Two strictly correlated electrons in a double dot

In the continuous plane, the density ρ is a sum of normalized Gaussians ∝ exp(−a|r − R|²) with centres R on the z axis: weight 1 with a = 1 at z = 0 and weight 1 with a = 1 at z = 2.5. At distance d the two electrons repel with 1/d. V is the least mean repulsion of any plan, a joint distribution of their positions with density ρ.

Bounds on V are rounded outwards (lower ones down, upper ones up). Percentages come from the printed numbers.

Let s be the distance from the z axis. Each electron has ⟨z⟩ = 1.25, a variance of 2.063 in z, and ⟨s²⟩ = 0.5000. The mean d² is at most 4(2.063 + 0.5000), which would need a fixed centre of mass. As 1/d is falling and convex in d², V ≥ 0.3123, which misses by 8.5% of V (in percentages, the best upper bound below stands for V). Independent electrons would repel by 0.851 (uncertified).

Putting them on opposite sides of the axis keeps ρ and maximizes d² = (z − z′)² + (s + s′)², which leaves a transport problem in the half-plane of (z, s). On a mesh, a plan that pairs cells gives an upper bound. A bilinear Kantorovich potential with u(r) + u(r′) ≤ 1/d everywhere gives V ≥ ∫ρu. Both allow for the curvature of 1/d, at most 2/d³, inside the cells, and for the density beyond the mesh.
cells | V ≥ | V ≤ | gap/V | time
18×6 | 0.3172 | 0.3453 | 8.2% | 0.1 s
30×10 | 0.3360 | 0.3427 | 2.0% | 0.3 s
48×16 | 0.33993 | 0.34180 | 0.55% | 2 s
72×24 | 0.34078 | 0.34152 | 0.22% | 16 s
108×36 | 0.34108 | 0.34140 | 0.094% | 190 s

Moving the dots, with their shapes fixed (72×24 cells):
centres | V ≥ | V ≤
0, 0.625 | 0.5399 | 0.5421
0, 1.25 | 0.4772 | 0.4789
0, 3.75 | 0.2484 | 0.2488

The rest is uncertified, from the finest mesh. For an electron at a given z, the table has the density per unit length, the mean number to its left, its partner's mean position and distance, u on and off the axis, and half the Hartree potential on the axis, which an independent partner would give. Only the potentials' slopes are comparable.
z | per length | number to the left | partner's z | distance | u, s = 0 | u, s = 0.6 | ½v_H
−1 | 0.21 | 0.08 | 1.8 | 3.0 | 0.082 | 0.072 | 0.72
−0.5 | 0.44 | 0.24 | 2.2 | 2.9 | 0.138 | 0.126 | 0.96
0 | 0.57 | 0.50 | 2.6 | 2.9 | 0.195 | 0.180 | 1.10
0.5 | 0.45 | 0.76 | 2.9 | 2.9 | 0.251 | 0.232 | 1.06
1 | 0.27 | 0.94 | 3.0 | 2.9 | 0.306 | 0.278 | 0.96
1.5 | 0.27 | 1.06 | −0.5 | 2.9 | 0.306 | 0.278 | 0.96
2 | 0.45 | 1.24 | −0.4 | 2.9 | 0.251 | 0.231 | 1.06
2.5 | 0.57 | 1.50 | −0.1 | 2.9 | 0.195 | 0.180 | 1.10
3 | 0.44 | 1.76 | 0.3 | 2.9 | 0.138 | 0.126 | 0.96
3.5 | 0.21 | 1.92 | 0.7 | 3.0 | 0.082 | 0.072 | 0.72

The plan has a correlation coefficient of −0.65 along the axis and −0.81 across it. Its mean d² is 8.6242, against the limit of 10.3, and d has mean 2.9343 and spread 0.12. With 1.00 electrons below z = 1.25, both lie on one side of it with probability 0.001; the least possible is 0, and independence gives 0.50.